Rydberg blockade on a 22-site patch of the honeycomb lattice, at detuning Δ = −1

22 atoms sit on a triangular grid of spacing 1 (dots are empty):
 1   2   .   3   .   .
   .   4   5   .   6   .
 .   7   .   8   9   .
   .  10  11   .  12  13
 .  14   .  15  16   .
   .  17  18   .  19   .
20  21   .  22   .   .
A radius of 2.3 blockades 82 pairs. No such pair may be doubly excited. In units of half the Rabi frequency, H = −Σ σˣᵢ − Δk on the allowed configurations, where k counts excited atoms and Δ = −1. Bound the lowest energy E₀.

Bounds, including those on Hψ/ψ, ⟨k⟩ and the cliques' levels, are rounded outwards (lower ones down, upper ones up). Widths come from the printed bounds.

Keeping the blockade only inside the cliques {1,2}, {3}, {4,5,7,8,10,11}, {6,9,12,13}, {14,17,20,21}, {15,16,18,19,22} enlarges the space, which can only lower the energy. Each clique is then a superatom whose drive grows as √size, with lowest level −(−1 + √(1 + 4×6))/2 = −2, −(−1 + √(1 + 4×5))/2 > −1.792, −(−1 + √(1 + 4×4))/2 > −1.562, −(−1 + √(1 + 4×2))/2 = −1 and −(−1 + √(1 + 4×1))/2 > −0.619, so E₀ ≥ −2 − 1.792 − 2×1.562 − 1 − 0.619 = −8.535.

Off-diagonal elements are ≤ 0, so E₀ ≥ min Hψ/ψ for any ψ > 0 (Barta). The N(k) configurations with k excitations leave at most F(k) atoms free to be excited. Take ψ = 0.4ᵏ. Then Hψ/ψ (last column) is lowest for an excited set that leaves the most free:
k | N | such a set | its free atoms | F | −k/0.4 + k − 0.4F ≥
0 | 1 | {} | {1…22} | 22 | −8.8
1 | 22 | {1} | {3,5,6,8…22} | 18 | −8.7
2 | 149 | {1,20} | {3,5,6,8…13,15,16,18,19,22} | 14 | −8.6
3 | 376 | {1,3,13} | {10,11,14,15,17,18,20,21,22} | 9 | −8.1
4 | 326 | {1,3,10,20} | {12,13,16,19,22} | 5 | −8
5 | 76 | {1,3,10,20,22} | {12,13} | 2 | −8.3
6 | 3 | {1,3,10,12,20,22} | {} | 0 | −9
So this ψ gives E₀ ≥ −9.00. From above, ψ = 0.35ᵏ weights the rows by N×0.1225ᵏ, mostly k = 0 (14.9%), k = 1 (40.2%), k = 2 (33.4%), k = 3 (10.3%) and k = 4 (1.1%). The unrounded weights give ⟨k⟩ ≥ 1.425, so E₀ ≤ −(−1 + 2/0.35)⟨k⟩ ≤ −6.71.

Now let ψ be any function of k. Barta gives E₀ ≥ −8.47 if every ratio r(k) = ψ(k+1)/ψ(k) has F(k)r(k) ≤ 8.47 + k − k/r(k−1). Rounding each down:
  r(0) = 8.47/22 → 0.385
  r(1) = (8.47 + 1 − 1/0.385)/18 → 0.3818
  r(2) = (8.47 + 2 − 2/0.3818)/14 → 0.3736
  r(3) = (8.47 + 3 − 3/0.3736)/9 → 0.3822
  r(4) = (8.47 + 4 − 4/0.3822)/5 → 0.4008
  r(5) = (8.47 + 5 − 5/0.4008)/2 → 0.4974
and finally 8.47 + 6 − 6/0.4974 ≈ 2.4 ≥ 0. This is a tridiagonal eigenproblem with squared off-diagonals (k+1)F(k) = 22, 36, 42, 36, 25, 12. Rayleigh's upper bound replaces F(k) by its mean (k+1)N(k+1)/N(k), giving 22, 2²×149/22 ≈ 27.1, 3²×376/149 ≈ 22.7, 4²×326/376 ≈ 13.9, 5²×76/326 ≈ 5.83, 6²×3/76 ≈ 1.42.

Or each excited atom brings its own factor:
atoms | neighbours | factor | true occupation ≈
1, 20 | 1: {2,4,7} | 0.45 | 0.14
2, 21 | 2: {1,3,4,5,7} | 0.45 | 0.08
13 | 13: {6,9,12,16,19} | 0.48 | 0.09
3, 22 | 3: {2,4,5,6,8,9} | 0.45 | 0.08
6, 19 | 6: {3,5,8,9,12,13} | 0.36 | 0.08
4, 17 | 4: {1,2,3,5,7,8,10,11} | 0.32 | 0.04
7, 14 | 7: {1,2,4,5,8,10,11,14} | 0.32 | 0.05
12 | 12: {6,8,9,11,13,15,16,19} | 0.4 | 0.05
5, 18 | 5: {2,3,4,6…11} | 0.32 | 0.04
9, 16 | 9: {3,5,6,8,11,12,13,15,16} | 0.32 | 0.04
10 | 10: {4,5,7,8,11,14,15,17,18} | 0.36 | 0.06
8, 15 | 8: {3…7,9,10,11,12,15,16} | 0.28 | 0.03
11 | 11: {4,5,7,8,9,10,12,14…18} | 0.31 | 0.04
Of the 953 configurations, none is worse than the first of these three:
  {2,6,11,19,21} excited, none free: 5 − 2/0.45 − 2/0.36 − 1/0.31 ≥ −8.226
  {2,6,11,19,20} excited, none free: 5 − 2/0.45 − 2/0.36 − 1/0.31 ≥ −8.226
  {1,6,11,19,20} excited, none free: 5 − 2/0.45 − 2/0.36 − 1/0.31 ≥ −8.226
So E₀ ≥ −8.226, against −9.00 with one factor.

Barta's and Rayleigh's bounds, each optimized separately, with parameters counted after symmetry and widths relative to the 6.865 that driving provably gains:
  ψ(k), from the two tridiagonal eigenvalues (6 parameters): [−8.4676, −6.7462], 25%
  a factor per excited atom (13 parameters): [−8.1261, −6.8482], 19%
  × a function of k (18 parameters, 0.1 s): [−7.3469, −6.8538], 7.2%
  × a factor per free atom (30 parameters, 0.2 s): [−6.9309, −6.8646], 0.97%
  × pair factors at distance 2 in the blockade graph (72 parameters, 0.8 s): [−6.8972, −6.8647], 0.47%
  eigenvector (all 953 configurations): [−6.8651, −6.8650]

Eigenvectors also give E₀ ≥ −6.5232 at Δ = −1.25 and −7.2358 at −0.75. By concavity in Δ, the ground state's ⟨k⟩ lies between 4(6.865 − 6.5232) = 1.3672 and 4(7.2358 − 6.865) = 1.4832.